Hydrogen in a lens-shaped cavity

Hard paraboloids keep an electron to r + z < 2 and r − z < 4, with H = −½∇² − 1/r, in atomic units. Enclose E, the lowest level with L_z = 2, in the 3D continuum.

Bounds are rounded outwards (lower ones down, upper ones up), as are the least and greatest ratios before they are added. Gaps come from the printed numbers.

The cavity runs from z = −2 to 1, so the free atom gives E ≥ −1/18. The ball of radius 1 about the nucleus fits inside, so a local-energy bound in it gives E ≤ 14.97. The ball of radius 3 contains the cavity, so a local-energy bound in it gives E ≥ 1.29280.

With ξ = r + z, η = r − z and ψ = (x + iy)² f(ξ)g(η), r(H − ε)ψ/ψ = α(ξ) + β(η) − 1, where
  αf = −ξf″ − 3f′ − ½εξf,
  βg = −ηg″ − 3g′ − ½εηg.
For positive f and g that vanish at the wall, min α + min β ≥ 1 proves E ≥ ε, and max α + max β ≤ 1 proves E ≤ ε, since (H − ε)ψ/ψ then has one sign (Barta). Put ξ = 2t in f and η = 4t in g, with derivatives in t from now on. When a quotient's numerator and denominator are expanded in t^j(1 − t)^(n − j), it is a weighted mean of the ratios of their coefficients.

At ε = 2.6:
  αf = −½t f″ − 1.5f′ − 2.6t f, and a finite α needs f″(1) = −3f′(1),
  f = (1 − t)(10 − 5t − 2t² + t³) = 10 − 15t + 3t² + 3t³ − t⁴,
  α = (22.5 − 15.5t + t² + 5.2t³ − 2.6t⁴)/(10 − 5t − 2t² + t³),
  with ratios 22.5/10 ≈ 2.250, 74.5/35 ≈ 2.129, 89.5/43 ≈ 2.081, 50.7/22 ≈ 2.305, 10.6/4 ≈ 2.650.
  βg = −0.25t g″ − 0.75g′ − 5.2t g, and a finite β needs g″(1) = −3g′(1),
  g = (1 − t)(2 + 2t + t² − 5t³ + 2t⁴) = 2 − t² − 6t³ + 7t⁴ − 2t⁵,
  β = (−8.4t + 14.1t² − 22.7t³ + 26t⁴ − 10.4t⁵)/(2 + 2t + t² − 5t³ + 2t⁴),
  with ratios 0/2 ≈ 0.000, −8.4/12 ≈ −0.700, −19.5/29 ≈ −0.672, −30.8/30 ≈ −1.027, −10.7/13 ≈ −0.823, −1.4/2 ≈ −0.700.
Since 2.08 − 1.03 > 1, E ≥ 2.6.

At ε = 3:
  αf = −½t f″ − 1.5f′ − 3t f,
  f = (1 − t)(5 − 2t − 2t² + t³) = 5 − 7t + 3t³ − t⁴,
  α = (10.5 − 4.5t − 6t² + 6t³ − 3t⁴)/(5 − 2t − 2t² + t³),
  with ratios 10.5/5 ≈ 2.100, 37.5/18 ≈ 2.083, 43.5/22 ≈ 1.977, 22.5/11 ≈ 2.045, 3/2 ≈ 1.500.
  βg = −0.25t g″ − 0.75g′ − 6t g,
  g = (1 − t)(5 + 13t + 2t² − 14t³ − 5t⁴ + 9t⁵ − 2t⁶) = 5 + 8t − 11t² − 16t³ + 9t⁴ + 14t⁵ − 11t⁶ + 2t⁷,
  β = (−6 − 14t − 2t² + 10t³ − 16.5t⁴ + 61.5t⁵ − 54t⁶ + 12t⁷)/(5 + 13t + 2t² − 14t³ − 5t⁴ + 9t⁵ − 2t⁶),
  with ratios −6/5 ≈ −1.200, −56/48 ≈ −1.167, −212/185 ≈ −1.146, −420/366 ≈ −1.148, −486.5/394 ≈ −1.235, −284/230 ≈ −1.235, −76.5/68 ≈ −1.125, −9/8 ≈ −1.125.
Since 2.10 − 1.12 < 1, E ≤ 3.

Polynomials fitted to flatten α and β do better, and are checked exactly. Numerical solutions guide the fits and each ε. The ranges are taken at ε ≈ E, and gaps are relative to the rise 2.95 above the free level. Degree 2 gave no enclosure.
degree | range of α | range of β | lower | upper | relative gap | seconds
3 | 0.66 | 1.0 | 2.6 | 3.9 | 0.44 | 0.1
4 | 0.048 | 0.58 | 2.70 | 3.18 | 0.16 | 0.1
6 | 6.4e-4 | 0.029 | 2.880 | 2.901 | 0.0071 | 0.1
8 | 4.6e-6 | 6.7e-4 | 2.89012 | 2.89059 | 1.6e-4 | 0.2
11 | 9.8e-10 | 6.2e-7 | 2.89035485 | 2.89035528 | 1.5e-7 | 0.2
15 | 8.3e-15 | 4.1e-11 | 2.890355063592 | 2.890355063623 | 1.1e-11 | 0.2
α and β approach the separation constants 2.067 and −1.067 (uncertified).

Varying the limit on r + z:
limit on r + z | lower | upper
1.4 | 4.187669 | 4.187670
1.8 | 3.232849 | 3.232850
2 | 2.890355 | 2.890356
2.8 | 1.991821 | 1.991822